The best shape of cluster for the ionic Hubbard model on the square bilayer at n = 1

Spin-½ electrons move on an infinite two-dimensional lattice with sites A, B, C and D in each cell. Each cell's bonds, with the far end's cell offset in brackets, are of two types:
  α: A–C, B–D, C–A(1,0), D–B(1,0), C–A(0,1), D–B(0,1), C–A(1,1), D–B(1,1)
  β (between the layers): A–B, C–D
Each site has five bonds.

  H = −Σ_bonds t T_ij + Σ_sites [(U/2) q_i² + ε q_i],

with T_ij = Σ_σ (c†_iσ c_jσ + h.c.) and q_i = n_i − 1. Here t = 1 and U = 10; ε = −1 on A and D; ε = 1 on B and C. There is n = 1 electron per site, and e is the ground-state energy per site.

Which of these clusters of five sites gives the highest lower bound on e? Sites are named by position, so B10 is site B of cell (1,0).
  (a) A00 B00 D00 B01 D01
  (b) A00 C00 D00 A01 C01
  (c) A00 C00 D00 A01 A10
  (d) C00 D00 A01 C01 B11
  (e) C00 D00 A01 D01 B11
  (f) A00 B00 C00 A01 B01
  (g) C00 D00 A01 C01 A11
  (h) A00 B00 C00 D00 A01
  (i) A00 B00 C00 D00 B01

Bounds are rounded outwards (lower ones down, upper ones up). Gaps come from the printed numbers.

Averaging a ground state over the lattice's symmetries keeps its energy and gives equivalent terms equal means. The equivalent sites are A ~ D and B ~ C. So if a cluster operator h has the same total coefficient, for each type of term, as one cell of H − μ Σ q_i, then 4e = ⟨h⟩, which is at least the lowest level λ of h over all sectors of particle number and Sᶻ. Each bound has its own best μ, and a cluster's means refer to a mixture of the lowest states of h with the right density. A cell has eight α bonds and two β bonds, so with the sites numbered as listed, equal weights are:
cluster | bonds | shape | weight of a bond (α, β) | of a site (A, B)
(a) | α 23 34 45, β 12 | path | 8/3, 2 | 2/3, 1
(b) | α 12 24 45, β 23 | tree | 8/3, 2 | 2/3, 1
(c) | α 12 24 25, β 23 | star | 8/3, 2 | 1/2, 2
(d) | α 13 25 34, β 12 | path | 8/3, 2 | 1, 2/3
(e) | α 13 25 45, β 12 | path | 8/3, 2 | 2/3, 1
(f) | α 13 34, β 12 45 | path | 4, 1 | 1, 2/3
(g) | α 13 15 34 45, β 12 | 4-ring, one dangling site | 2, 2 | 2/3, 1
(h) | α 13 24 35, β 12 34 | 4-ring, one dangling site | 8/3, 1 | 2/3, 1
(i) | α 13 24 45, β 12 34 | 4-ring, one dangling site | 8/3, 1 | 1, 2/3

Upper bounds come from trial states. Uncorrelated sites, filled at random so as to minimize just the on-site terms, have energy 0. A Hartree–Fock state (local spins up to 0.45, hardly any net spin) gives e ≤ −0.4821. Separate strips holding 4/5 of the bonds, in matrix-product states of bond dimension 50, give e ≤ −0.4313. A gap is the distance from a lower bound to −0.4821, relative to the energy 0.4821 gained over the uncorrelated sites.

Each bound is at its best μ. N lists the particle numbers in one optimal mixture, with uncertified probabilities.
cluster | equal weights | optimized weights | gap | N | seconds
(a) | −1.7282 | −1.5937 | 231% | 5 (0.94), 6 (0.06) | 0.2
(b) | −1.6939 | −1.3785 | 186% | 5 (0.95), 6 (0.05) | 0.2
(c) | −1.1903 | −1.1783 | 144% | 5 (0.98), 6 (0.02) | 0.1
(d) | −1.7834 | −1.6414 | 240% | 4 (0.06), 5 (0.94) | 0.2
(e) | −1.7834 | −1.6414 | 240% | 5 (0.94), 6 (0.06) | 0.1
(f) | −1.9167 | −1.6094 | 234% | 4 (0.06), 5 (0.94) | <0.1
(g) | −1.2934 | −1.1998 | 149% | 5 (0.97), 6 (0.03) | 0.1
(h) | −1.6711 | −1.4351 | 198% | 5 (0.947), 6 (0.050), others (0.003) | 0.2
(i) | −1.6711 | −1.4351 | 198% | 4 (0.050), 5 (0.947), others (0.003) | 0.2

Cluster (c) is best either way. More bonds do not settle it: (g) has 5, against 4 in (c). Reweighting helps (b) most, by 0.3154.

The weights of (e), at μ = 0.48, round to
  h = −0.79 T_13 − 4.41 T_25 − 2.8 T_45 − 2 T_12 + 8.35 q_2² + 0.29 q_3² + 1.36 q_4² + 1.94 q_1² + 8.06 q_5² − 1.99 q_2 − 0.32 q_3 − 0.65 q_4 + 0.05 q_1 + 0.99 q_5.
With 0, 1, 2, … electrons the lowest levels are about 21.92, 8.07, −0.97, −3.70, −5.88, −6.565, −6.566, −5.25, −2.87, 5.22, 18.08. The proved minimum gives e ≥ −6.5659/4 ≥ −1.6415. A separate certificate, not shown, has less rounded coefficients, and its own minimum over all particle numbers gives −1.6414.

The weights of (g), at μ = 1.59, round to
  h = −5.55(T_13 + T_15)/2 − 2.45(T_34 + T_45)/2 − 2 T_12 + 1.48 q_2² + 8.52(q_3² + q_5²)/2 + 9.22 q_1² + 0.78 q_4² − 1.24 q_2 − 3.94(q_3 + q_5)/2 − 0.24 q_1 − 0.94 q_4.
The levels are about 26.36, 13.90, 5.22, 0.24, −2.69, −4.799, −4.801, −4.27, −2.90, 2.50, 13.64. The proved minimum gives e ≥ −4.8007/4 ≥ −1.2002. A separate certificate with less rounded coefficients gives −1.1998.

For (c), at μ = 1.5, h is the sum over rows of the coefficient times the average of the operators.
operators | equal share | mean at equal shares (uncertified) | optimized coefficient, rounded
q_i² on A and D, total 10:
  q_1², q_4², q_5² | 3/4 | 0.12 | 9.02
  q_3² | 1/4 | 0.07 | 0.98
q_i on A and D, total −5:
  q_1, q_4, q_5 | 3/4 | 0.00 | −4.08
  q_3 | 1/4 | 0.00 | −0.92
The terms that leave no choice add −8(T_12 + T_24 + T_25)/3 − 2 T_23 + 10 q_2² − q_2.
The levels are about 26.00, 12.36, 4.72, 0.86, −2.76, −4.713, −4.711, −3.75, −2.59, 2.49, 14.00. The proved minimum gives e ≥ −4.7133/4 ≥ −1.1784. A separate certificate with less rounded coefficients gives −1.1783. Equal weights let ⟨q_1²⟩ exceed ⟨q_3²⟩ by 0.05, and the optimum brings both to about 0.11.

The gap 0.6962 of (c) splits among the terms of H by the difference of their uncertified means:
term | coefficient per site | mean in the bound | in the best trial state | part of the gap
T_ij on α bonds | −2 | 0.836 | 0.362 | 0.948
T_ij on β bonds | −0.5 | 0.723 | 0.357 | 0.183
q_i² on A and D | 2.5 | 0.109 | 0.089 | −0.050
q_i² on B and C | 2.5 | 0.235 | 0.089 | −0.365
q_i on A and D | −0.5 | 0.006 | 0.026 | −0.010
q_i on B and C | 0.5 | −0.006 | −0.026 | −0.010

Two shapes can share H, each adding its own λ. Pairing (c) with (g) gives −1.1405, with (i) −1.1472 and with (h) −1.1739, and pairing it with (a), (b), (d), (e) or (f) gains nothing at this precision.

Result: −1.1405 ≤ e ≤ −0.4821, a gap of 137%. The lower bound comes from pairing (c) with (g), by a separate certificate that is not shown.

With U tripled, the optimized bounds become (a) −0.5958, (b) −0.4781, (c) −0.4253, (d) −0.6233, (e) −0.6233, (f) −0.6045, (g) −0.4489, (h) −0.5568 and (i) −0.5568, so the lead is unchanged.